Which solvable potential comes closest to a hypernuclear Woods–Saxon well?

In the continuum in three dimensions, H = −18∇² + V(r), in MeV and fm, with V(r) = −28/(1 + e^((r − 5)/0.625)). With n radial nodes, bound the levels (n = 0, ℓ = 0), (n = 0, ℓ = 1) and (n = 1, ℓ = 0) by pointwise comparison with solvable potentials. Errors, in brackets, are relative to the binding energy.

Bounds are rounded outwards (lower ones down, upper ones up). Errors and the gap come from the printed numbers.

Let U be V plus the centrifugal term. If U − W ≥ c everywhere, min–max puts each level above c plus W's level, and U − W ≤ c puts it below. Each c is proved in interval arithmetic, for rounded parameters. Only some of the forms tried are listed. On each side the last is the best, leaving aside any that barely improves on a simpler one. Errors are measured from the middle of the node count's interval.

For n = 0, ℓ = 0, U = −28/(1 + e^((r − 5)/0.625)), and a validated node count gives −21.15 < E < −21.14.
- The Coulomb form, W = 18[s(s − 1)/r² − b/r], has the level 18[−b²/(2n + 2s)²]. With s = 1 and b = 0.694: W = −12.492/r and U − W ≥ −22.76, tightest at r ≈ 2.9. Adding 18[−(0.694/2)²] ≈ −2.17 gives E ≥ −25.0 (18%).
- The Pöschl–Teller form, W = 18[α²s(s − 1)/sinh²(αr) − α²b(b + 1) sech²(αr)], has the level 18[−α²(b − s − 2n)²] if b > s + 2n. With α = 0.12, s = 1 and b = 10.3: W = −30.168288 sech²(0.12r) and U − W ≥ −0.39, tightest at r ≈ 3.2. Adding 18[−(0.12·9.3)²] ≈ −22.42 gives E ≥ −22.9 (8.3%).
- From below, the search found no gain from moving s away from 1 in the Coulomb form.
- The oscillator form, W = 18[s(s − 1)/r² + b²r²], has the level 18[b(4n + 2s + 1)]. With s = 1 and b = 0.19: W = 0.6498r² and U − W ≤ −27.95, tightest at r ≈ 0 and 5.8. Adding 18[0.19·3] ≈ 10.26 gives E ≤ −17.6 (17%).
- Pseudoharmonic, with s = 1.31 and b = 0.209: W = 7.3098/r² + 0.786258r² and U − W ≤ −32.63, tightest at r ≈ 1.8 and 5.6. Adding 18[0.209·3.62] ≈ 13.62 gives E ≤ −19.0 (10%).
- The trigonometric Rosen–Morse form, W = 18[s(s − 1)α²/sin²(αr) − bα cot(αr)], has the level 18[−b²/(2n + 2s)² + α²(n + s)²] inside a wall at π/α. With α = 0.55, s = 1.3 and b = 0.328: W = 2.12355/sin²(0.55r) − 3.2472 cot(0.55r) and U − W ≤ −28.73, tightest at r ≈ 1.8 and 4.3. Adding 18[0.715² − (0.328/2.6)²] ≈ 8.92 gives E ≤ −19.8 (6.4%).
The gap is 15%. This is how far the two best curves lie from U:
r | 0.78 | 1.6 | 2.7 | 3.9 | 5.1
probability inside r | 2% | 15% | 50% | 85% | 98%
Pöschl–Teller, below | 2.33 | 1.59 | 0.29 | 0.92 | 8.70
trigonometric Rosen–Morse, above | 4.41 | 0.04 | 0.44 | 0.27 | 12.90

For n = 0, ℓ = 1, U = −28/(1 + e^((r − 5)/0.625)) + 36/r², and a validated node count gives −15.03 < E < −15.02.
- Coulomb, with s = 2 and b = 2.29: W = 36/r² − 41.22/r and U − W ≥ −13.9, tightest at r ≈ 3.5. Adding 18[−(2.29/4)²] ≈ −5.90 gives E ≥ −19.8 (32%).
- Pöschl–Teller, with α = 0.16, s = 2 and b = 8.13: W = 0.9216/sinh²(0.16r) − 34.20375552 sech²(0.16r) and U − W ≥ −0.07, tightest at r ≈ 3.7 and ∞. Adding 18[−(0.16·6.13)²] ≈ −17.32 gives E ≥ −17.4 (16%).
- The Morse form, W = 18[α²b²(e^(−2α(r − s)) − 2e^(−α(r − s)))], has the level 18[−α²(b − n − ½)²] if b > n + ½, on the whole line, which only lowers it. With α = 0.37, s = 2.94 and b = 3.1: W = 23.680962[e^(−0.74(r − 2.94)) − 2e^(−0.37(r − 2.94))] and U − W ≥ −0.01, tightest at r ≈ 1.5, 3.8 and ∞. Adding 18[−(0.37·2.6)²] ≈ −16.66 gives E ≥ −16.7 (11%).
- Kratzer, with s = 6.93 and b = 27: W = 739.7082/r² − 486/r and U − W ≤ 56.91, tightest at r ≈ 3.0 and 5.9. Adding 18[−(27/13.86)²] ≈ −68.308 gives E ≤ −11.3 (25%).
- Pseudoharmonic, with s = 2.63 and b = 0.236: W = 77.1642/r² + 1.002528r² and U − W ≤ −40.26, tightest at r ≈ 2.7 and 5.4. Adding 18[0.236·6.26] ≈ 26.59 gives E ≤ −13.6 (9.5%).
- Trigonometric Rosen–Morse, with α = 0.45, s = 2.32 and b = 0.52: W = 11.162448/sin²(0.45r) − 4.212 cot(0.45r) and U − W ≤ −33.407, tightest at r ≈ 2.4 and 4.6. Adding 18[1.044² − (0.52/4.64)²] ≈ 19.39 gives E ≤ −14.0 (6.8%).

For n = 1, ℓ = 0, U = −28/(1 + e^((r − 5)/0.625)), and a validated node count gives −6.746 < E < −6.745.
- Pöschl–Teller, with α = 0.18, s = 1 and b = 7.56: W = −37.74097152 sech²(0.18r) and U − W ≥ −0.005, tightest at r ≈ 3.8 and ∞. Adding 18[−(0.18·4.56)²] ≈ −12.127 gives E ≥ −12.14 (80%).
- Trigonometric Rosen–Morse, with α = 0.43, s = 1.57 and b = 1.19: W = 2.97840618/sin²(0.43r) − 9.2106 cot(0.43r) and U − W ≤ −23.753, tightest at r ≈ 1.3 and 5.3. Adding 18[1.1051² − (1.19/5.14)²] ≈ 21.018 gives E ≤ −2.73 (60%).
- Oscillator, with s = 1 and b = 0.19: W = 0.6498r² and U − W ≤ −27.95, tightest at r ≈ 0 and 5.8. Adding 18[0.19·7] ≈ 23.940 gives E ≤ −4.01 (41%).
- Pseudoharmonic, with s = 1.07 and b = 0.198: W = 1.3482/r² + 0.705672r² and U − W ≤ −29.852, tightest at r ≈ 1.2 and 5.7. Adding 18[0.198·7.14] ≈ 25.447 gives E ≤ −4.40 (35%).

By these comparisons, the step from (n = 0, ℓ = 1) up to (n = 1, ℓ = 0) is between 1 and 13, which proves their order.